Is the CCSD density matrix that of any state? H₂SiPH₂⁻ with Si–P at 3.5 Å, (6e, 6o)

The model geometry is Cs, with these bond lengths in Å: Si–P 2.38; Si–H1, Si–H2 1.55; P–H3, P–H4 1.43. Angles: H1–Si–P 91°, H3–P–Si 97°. Dihedrals: H1–Si–P–H3 180°, H2–Si–P–H3 −88°. From there Si–P is set to 3.5 Å, the pieces moving rigidly. H is the Coulomb Hamiltonian of 6 electrons in the 6 natural orbitals of a ¹A′ CASSCF/cc-pVDZ solution, with 14 inner orbitals (11 a′, 3 a″) kept full. This finite model is defined by its integrals in double precision, and its lower bounds say nothing about the continuum.

Orbitals (Cs labels; main atomic weights):
1 (a′): σ(P–H); P 3p 47%, H3/H4 1s 46%
2 (a″): σ(P–H); H3/H4 1s 55%, P 3p 43%
3 (a′): σ(Si–P); P 3p 72%, Si 3p 25%
4 (a′): σ*(Si–P); Si 3p 65%, P 3p 24%
5 (a′): σ*(P–H); H3/H4 1s 50%, P 3p 34%
6 (a″): σ*(P–H); P 3p 52%, H3/H4 1s 44%

The determinant Φ with occupations |222000⟩ lies at −631.9198 hartree. E is H's lowest singlet eigenvalue, in millihartree (mEh) from there, and −E will be called the correlation energy. Which positivity conditions do the CCSD moments break, and does that take the CCSD energy below E?

Energy bounds are rounded outwards (lower ones down, upper ones up), and the Hartree–Fock, MP2, CCSD and CCSD(T) energies towards E. The bounds' gaps, and the percentages that follow, come from the printed numbers.

⟨H⟩ is linear in the one- and two-electron density matrices (the moments), so its minimum under conditions that every state obeys is a lower bound, here certified in interval arithmetic. The minimizing moments are called the optimum. With annihilators a, occupations n = a†a and their total N, ⟨B†B⟩ ≥ 0 for any linear combination B of monomials aa (D), a†a† (Q) or a†a (G). For aaa (T1) or a†aa (T2), the three-electron terms cancel in ⟨B†B + BB†⟩ ≥ 0. The moments are spin-invariant, and obey the sum rules ⟨X(N − 6)⟩ = ⟨XS_z⟩ = 0 for X = 1 or a†a.

Full CI (95 ¹A′ functions) gives a state Ψ with the leading weights |222000⟩ 0.933, |220200⟩ 0.042, |112011⟩ 0.0091, |202002⟩ 0.0046, |022020⟩ 0.0032, |202020⟩ 0.0024. Ψ proves E ≤ −51.846 and is numerically exact, so a lower bound's gap to that is its own slack. MP2, CCSD (iterated from the CISD amplitudes) and CCSD(T) are floating-point values for the same H, on the restricted Hartree–Fock solution that Φ relaxes to. Its HOMO–LUMO gap is 0.37 hartree. In mEh from Φ, it lies at −1.248, MP2 at −32.938, CCSD at −51.721 and CCSD(T) at −51.802.

The CCSD moments are symmetrized matrix elements between its left (Λ) and right states. They obey the sum rules and give its energy, but since the two states differ, squares need not be positive. Like the optima, they are uncertified. In this selection, n with no arrow counts both spins, and S is an orbital's spin.
rounded mean of | Ψ | CCSD | DQG+T1+T2 | DQG
n₁ | 1.979 | 1.979 | 1.979 | 1.976
n₂ | 1.974 | 1.974 | 1.974 | 1.973
n₃ | 1.910 | 1.911 | 1.910 | 1.906
n₄ | 0.089 | 0.089 | 0.090 | 0.093
n₅ | 0.024 | 0.024 | 0.024 | 0.025
n₆ | 0.024 | 0.024 | 0.024 | 0.027
a†₄↑a†₄↓a₃↓a₃↑ | −0.203 | −0.202 | −0.203 | −0.207
a†₆↑a†₆↓a₂↓a₂↑ | −0.069 | −0.069 | −0.069 | −0.083
a†₅↑a†₅↓a₁↓a₁↑ | −0.059 | −0.059 | −0.059 | −0.071
S₅·S₆ | −0.007 | −0.007 | −0.007 | −0.006
S₁·S₂ | −0.007 | −0.007 | −0.007 | −0.007

An eigenvalue is the least value of a condition's mean square over B with coefficients of norm 1. For the CCSD moments:
condition | eigenvalue | its operator B
D | −0.00007 | 0.77 a₄↓a₄↑ − 0.38 a₆↓a₆↑ − 0.32 a₅↓a₅↑ − 0.25 a₅↓a₄↑ + 0.25 a₅↑a₄↓ + …
Q | −0.00008 | 0.69 a†₃↑a†₃↓ − 0.48 a†₁↑a†₁↓ − 0.38 a†₂↑a†₂↓ − 0.25 a†₁↑a†₃↓ + 0.25 a†₁↓a†₃↑ + …
G | −0.00016 | 0.43 a†₃↑a₄↑ + 0.43 a†₃↓a₄↓ + 0.40 a†₂↑a₆↑ + 0.40 a†₂↓a₆↓ + 0.39 a†₁↑a₅↑ + …
T1 | above −10⁻⁵ | –
T2 | −0.00019 | 0.54 n₄↑a₃↑ + 0.51 n₄↓a₃↑ − 0.34 n₃↓a₃↑ − 0.29 a†₃↓a₄↓a₄↑ + 0.14 n₅↑a₃↑ + …

CCSD violates D, for example on orbitals 3 [σ(Si–P)], 4 [σ*(Si–P)] and 5 [σ*(P–H)]. Take B₁ = a₃↓a₃↑, B₂ = a₄↓a₄↑ and B₃ = a₅↓a₄↑.
rounded mean of | Ψ | CCSD
B₁†B₁ = n₃↑n₃↓ | 0.953484 | 0.953760
B₂†B₂ = n₄↑n₄↓ | 0.043150 | 0.042832
B₃†B₃ = n₄↑n₅↓ | 0.001361 | 0.000822
B₁†B₂ = a†₃↑a†₃↓a₄↓a₄↑ | −0.202594 | −0.202088
B₁†B₃ = a†₃↑a†₃↓a₅↓a₄↑ | 0.002767 | 0.002842
B₂†B₃ = n₄↑a†₄↓a₅↓ | −0.000384 | −0.000407
For B = 3B₁ + 14B₂ − 3B₃, the last column gives ⟨B†B⟩ = 9×0.953760 + 196×0.042832 + 9×0.000822 − 84×0.202088 − 18×0.002842 + 84×0.000407 = −0.006050, against 0.015559 in Ψ.

CCSD violates Q, for example on orbitals 2 [σ(P–H)], 3 [σ(Si–P)], 4 [σ*(Si–P)] and 6 [σ*(P–H)]. Take B₁ = a†₄↑a†₆↑ and B₂ = a†₂↑a†₃↑.
rounded mean of | Ψ | CCSD
B₁†B₁ = (1−n₄↑)(1−n₆↑) = 1 − n₄↑ − n₆↑ + n₄↑n₆↑ | 0.943961 | 0.943737
B₂†B₂ = (1−n₂↑)(1−n₃↑) = 1 − n₂↑ − n₃↑ + n₂↑n₃↑ | 0.000653 | 0.000028
B₁†B₂ = a₆↑a₄↑a†₂↑a†₃↑ = a†₂↑a†₃↑a₆↑a₄↑ | −0.006157 | −0.005672
In the last column the cross term's size exceeds the Cauchy–Schwarz limit √(0.943737×0.000028) = 0.005140. For B = B₁ + 131B₂, ⟨B†B⟩ = 0.943737 + 17161×0.000028 − 262×0.005672 = −0.061819, against 10.536960 in Ψ.

CCSD violates G, for example on orbitals 2 [σ(P–H)], 3 [σ(Si–P)], 4 [σ*(Si–P)] and 5, 6 [σ*(P–H)]. Take B₁ = a†₆↑a₃↓, B₂ = a†₂↑a₅↓ and B₃ = a†₂↑a₄↓.
rounded mean of | Ψ | CCSD
B₁†B₁ = n₃↓(1−n₆↑) = n₃↓ − n₃↓n₆↑ | 0.944321 | 0.944108
B₂†B₂ = (1−n₂↑)n₅↓ = n₅↓ − n₂↑n₅↓ | 0.005198 | 0.005063
B₃†B₃ = (1−n₂↑)n₄↓ = n₄↓ − n₂↑n₄↓ | 0.001084 | 0.000469
B₁†B₂ = a†₃↓a₆↑a†₂↑a₅↓ = a†₂↑a†₃↓a₆↑a₅↓ | 0.005512 | 0.005492
B₁†B₃ = a†₃↓a₆↑a†₂↑a₄↓ = a†₂↑a†₃↓a₆↑a₄↓ | −0.020981 | −0.020791
B₂†B₃ = (1 − n₂↑)a†₅↓a₄↓ | 0.000220 | 0.000223
For B = B₁ − 3B₂ + 41B₃, the last column gives ⟨B†B⟩ = 0.944108 + 9×0.005063 + 1681×0.000469 − 6×0.005492 − 82×0.020791 − 246×0.000223 = −0.014608, against 1.005673 in Ψ.

The lower bounds L are:
conditions | L | gap over −E | seconds
DQ | −117.571 | 127% | 0.03
DQG | −55.070 | 6.2% | 0.05
DQG+T1 | −52.197 | 0.68% | 0.08
DQG+T1+T2 | −51.877 | 0.060% | 0.4
Each comes with an identity ⟨H⟩ − L = a sum of squares, which holds for any moments that obey the sum rules. Split by condition, the certificates found give, in mEh:
certificate | moments | D | Q | G | T1 | T2 | rounding | ⟨H⟩ − L
DQ | Ψ | 34.232 | 31.491 | – | – | – | 0.002 | 65.725
DQ | CCSD | 34.401 | 31.448 | – | – | – | 0.001 | 65.850
DQG | Ψ | 0.411 | 0.253 | 2.560 | – | – | 0.000 | 3.224
DQG | CCSD | 0.393 | 0.227 | 2.729 | – | – | 0.000 | 3.349
DQG+T1 | Ψ | 0.009 | 0.017 | 0.196 | 0.129 | – | 0.000 | 0.351
DQG+T1 | CCSD | 0.002 | 0.016 | 0.316 | 0.143 | – | −0.001 | 0.476
DQG+T1+T2 | Ψ | 0.000 | 0.001 | 0.021 | 0.000 | 0.008 | 0.001 | 0.031
DQG+T1+T2 | CCSD | 0.002 | 0.003 | 0.075 | 0.001 | 0.074 | 0.001 | 0.156

CCSD is at least 0.125 mEh above E (about 0.24% of −E), although no state has its moments. CCSD(T) is at least 0.044 mEh above E (about 0.085% of −E). MP2 is at least 18.908 mEh above E (about 36% of −E).